Relaxation of a shock in a biased exclusion process with up to 2 particles a site

A particle hops from a site with a to a neighbour with b at rate u(a)v(b) times 3/4 to the right and 1/4 to the left, where u(1…2) = 2, 1 and v(0…1) = 2, 3. Detailed balance makes minus the generator similar to a symmetric H = Σhᵢ on the infinite chain. Bound Δ, the infimum of its positive spectrum over finite changes to the empty chain, the full chain and the kink that is empty on the left and full on the right.

All bounds are rounded outwards (lower ones down, upper ones up). The percentage width comes from the printed bounds, as does the percentage after “more than”, which is rounded up.

By occupations, minus the generator has these nonzero blocks on one bond:
01 10: [[1,−1], [−3,3]], eigenvalues 0, 4
02 11 20: [[1,−1,0], [−9,12,−3], [0,−3,3]]/2, characteristic polynomial x(4x² − 32x + 33), eigenvalues 0, (8 − √31)/2, (8 + √31)/2
12 21: [[3,−3], [−9,9]]/4, eigenvalues 0, 3
The largest eigenvalue of any block is at most 34/5. The slowest blocks on two bonds are
002 011 020 101 110 200: [[1,−1,0,0,0,0], [−9,14,−3,−2,0,0], [0,−3,4,0,−1,0], [0,−6,0,8,−2,0], [0,0,−9,−6,18,−3], [0,0,0,0,−3,3]]/2, characteristic polynomial x(16x⁵ − 384x⁴ + 3148x³ − 10464x² + 14029x − 6240), eigenvalues 0, 0.922, 1.56, 3.32, 7.93, …
012 021 102 111 120 201 210: [[7,−3,−4,0,0,0,0], [−9,11,0,−2,0,0,0], [−12,0,14,−2,0,0,0], [0,−18,−18,48,−6,−6,0], [0,0,0,−6,9,0,−3], [0,0,0,−6,0,10,−4], [0,0,0,0,−9,−12,21]]/4, eigenvalues 0, 0.942, 2.35, 2.96, 4.51, …
022 112 121 202 211 220: [[2,−2,0,0,0,0], [−18,27,−3,−6,0,0], [0,−9,12,0,−3,0], [0,−6,0,8,−2,0], [0,0,−9,−18,33,−6], [0,0,0,0,−6,6]]/4, characteristic polynomial x(64x⁵ − 1408x⁴ + 10564x³ − 32064x² + 40077x − 16848), eigenvalues 0, 0.885, 1.56, 2.72, 7.53, …

Upper bounds. A lone particle or hole has the band w(1 − (√3/2)cos k), with w = 4 or 3, so Δ ≤ 0.401924. A kink's sector has exactly one zero mode, so by min–max the second level of any truncation is at least Δ. The configurations …0022…, …001122…, …0010122…, …002022…, …0012122… give [[2,−2,0,0,0], [−18,31,−4,−6,−3], [0,−12,23,0,0], [0,−6,0,10,0], [0,−9,0,0,19]]/4, whose lowest level is about 0.112 and whose second is at most 2.10. A droplet, a few particles in the empty chain or holes in the full one, has no zero mode, so its first level counts. It is taken up to translation, at k = 0. Keeping more and more configurations:
sector of | configurations kept | Δ ≤ | seconds, including any abandoned larger truncations
…0022… | 5, 19, 147 | 2.10, 1.08, 0.572 | 0.8
…00122… | 6, 22, 164 | 2.36, 1.26, 0.668 | 0.6
…00200… | 3, 5, 9, 15, 31 | 0.805, 0.709, 0.685, 0.684, 0.684 | 0.03
…002100… | 8, 19, 53, 134, 526 | 1.30, 1.01, 0.942, 0.938, 0.938 | 0.8
…22022… | 3, 5, 9, 15, 31 | 0.716, 0.629, 0.604, 0.601, 0.601 | 0.03
…220122… | 8, 19, 53, 134, 526 | 1.08, 0.882, 0.830, 0.826, 0.826 | 0.8

Lower bounds. Let εₘ be the least nonzero level of m consecutive terms with open ends. Terms more than 1 apart commute, so their products are ≥ 0, and ‖h‖ ≤ 34/5. Squaring the block and adding its translates, as Knabe did, then gives Δ ≥ (mεₘ − 34/5)/(m − 1), which no length below makes positive. More flexibly, a semidefinite program makes Σᵢⱼhᵢhⱼ/(m − |i − j|) − γΣhᵢ/m + Y⊗1 − 1⊗Y ≥ 0 on the block, where Y acts on the excited states of m − 1 terms, within each class of strings that they connect. Over all translates Y cancels and only distant products are missing, so H² ≥ γH and Δ ≥ γ.
m | largest matrix | εₘ ≥ | particles in it | unknowns in Y | γ | seconds
2 | 7 | 0.8849 | 4 | 5 | 0.152 | 0.04
3 | 19 | 0.7207 | 4 | 57 | 0.389 | 0.07
4 | 51 | 0.6279 | 6 | 513 | 0.401923 | 0.2
5 | 141 | 0.5761 | 8 | – | not run | 0.04
6 | 393 | 0.5405 | 8 | – | not run | 0.3

What mattered at m = 4. Each version of that inequality is limited by a worst block state (uncertified), whose products at distance 0, 1, … add up to about the best γ, in units of its energy. With Y = 0 it has 10, 30, 39, 21% of its energy on successive terms, whereas Y forces equal shares.
version | % of its energy in the leading parts of h, by particles n on the bond | products by distance | γ
Y = 0 | n = 1: 51, n = 2: 49 | 2.835, −2.716, 0.0003, ≈0 | 0.119
no products beyond distance 1 | n = 2: 85, n = 1: 9, n = 3: 6 | 1.713, −1.362 | 0.350
full | n = 3: 100 | 3.000, −2.598, ≈0, ≈0 | 0.401923

So 0.401923 ≤ Δ ≤ 0.401924, a width of under 0.001% of the upper bound. No kink or droplet has a positive level more than 0.00025% below the lower of the lone particle's and hole's bands.